Barta's bound for the Heisenberg model on a 14-site fragment of the square lattice

For 14 spins 1/2, H = Σ Sᵢ·Sⱼ over 19 bonds: the path 5–6–…–10, 1–2, 1–6, 2–3, 2–7, 3–4, 3–8, 4–9, 6–11, 7–12, 8–13, 9–14, 11–12, 12–13, 13–14. Bound the lowest energy E with total Sᶻ = 0, and the step from E to the lowest energy with Sᶻ = 1.

Bounds are rounded outwards (lower ones down, upper ones up) unless marked “about”. Errors and the step's range come from the printed bounds.

Rotating the sublattice {1,3,5,7,9,11,13} by π about z (Marshall) makes every exchange element −1/2, so E ≥ min Hψ/ψ for any ψ > 0 on the 3432 configurations with 7 spins down. By Lieb–Mattis the ground state has spin (7 − 7)/2 = 0, so E is its energy. If a counts antiparallel bonds, ψ = 1 has Hψ/ψ = 4.75 − a. As a is at most 19 and averages 19×2×7×7/(14×13) = 133/13, −14.25 ≤ E ≤ −5.480.

Take ψ = tᵃ with t = 1.26. Exchanging an antiparallel bond's spins adds −½t^(the change in a) to the diagonal energy. The worst configuration at each a:
a | configurations | down spins of the worst | Hψ/ψ
19 | 2 | {1,3,5,7,9,11,13} | −4.75 − ½(6t⁻³ + 6t⁻⁴ + 4t⁻⁵ + 3t⁻⁶) ≥ −8.445
17 | 2 | {1,3,7,9,10,11,13} | −3.75 − ½(4t⁻² + 4t⁻³ + 4t⁻⁴ + 4t⁻⁵ + t⁻⁶) ≥ −7.558
16 | 20 | {2,3,5,7,9,11,13} | −3.25 − ½(t³ + 2t⁻¹ + 2t⁻² + 5t⁻³ + 4t⁻⁴ + t⁻⁵ + t⁻⁶) ≥ −8.000
15 | 52 | {2,4,5,7,9,11,13} | −2.75 − ½(2t + 1 + 2t⁻¹ + 5t⁻² + 4t⁻³ + t⁻⁴) ≥ −8.077
14 | 108 | {2,4,6,7,9,11,13} | −2.25 − ½(2t + 3 + 4t⁻¹ + 2t⁻² + 2t⁻³ + t⁻⁴) ≥ −7.926
13 | 250 | {1,3,5,8,9,11,13} | −1.75 − ½(t⁶ + 2 + 6t⁻¹ + 4t⁻²) ≥ −8.392
12 | 432 | {1,3,6,8,9,11,13} | −1.25 − ½(t⁴ + t² + 3t + 2 + 3t⁻¹ + 2t⁻²) ≥ −8.015
11 | 620 | {1,3,6,8,10,11,13} | −0.75 − ½(3t² + 6t + 2) ≥ −7.912
10 | 696 | {1,4,6,7,8,9,11} | −0.25 − ½(2t³ + t² + 7t) ≥ −7.455
9 | 610 | {1,4…9} | 0.25 − ½(t⁴ + 2t³ + t² + 5t) ≥ −6.955
8 | 372 | {1,5…10} | 0.75 − ½(t⁴ + 3t³ + 2t² + 2t) ≥ −6.359
7 | 172 | {2,3,5,7,8,12,13} | 1.25 − ½(t⁶ + t⁴ + 4t³ + t) ≥ −6.642
6 | 68 | {1,4,5,6,9,10,11} | 1.75 − ½(t⁶ + t⁴ + 3t³ + t²) ≥ −5.306
5 | 26 | {1,2,6,7,10,11,12} | 2.25 − ½(t⁶ + 2t⁴ + 2t³) ≥ −4.272
3 | 2 | {1,2,5,6,7,11,12} | 3.25 − ½(t⁶ + 2t⁴) ≥ −1.272
So E ≥ −8.445. Raising t worsens the row a = 13, and lowering it a = 19. Numerically, those values of a hold 15% and 17% of the true state's weight.

For comparison, H is the sum of the stars of 1, 2, 3 and 4 bonds around {1,3,5,7,9,11,13}, with the minima −(1 + 2)/4, −(2 + 2)/4, −(3 + 2)/4 and −(4 + 2)/4, so E ≥ −0.75 − 2×1 − 2×1.25 − 2×1.5 = −8.25.

The eigenvector certifies −7.18787 ≤ E ≤ −7.18786. Barta's and Rayleigh's bounds, each optimized, with parameters counted after symmetry and errors relative to that upper end:
  tᵃ (1 parameter): −8.410 (17%) and −6.919 (3.7%)
  a factor per bond (7 parameters): −7.843 (9.1%) and −7.032 (2.2%)
  + pairs at distance 2 (16 parameters, 0.2 s): −7.631 (6.2%) and −7.095 (1.3%)
  + all pairs (26 parameters, 0.2 s): −7.470 (3.9%) and −7.134 (0.75%)
Rayleigh's best t is about 1.394, and at its unrounded value Barta's bound is about −10.4.

With 6 spins down, such functions give [−7.343, −7.002]. So by them alone the singlet–triplet gap lies between −7.343 + 7.134 = −0.209 and −7.002 + 7.47 = 0.468, which doesn't even show its sign. That sector's eigenvector certifies [−7.04193, −7.04192], and the two eigenvectors narrow the difference to [0.14593, 0.14595].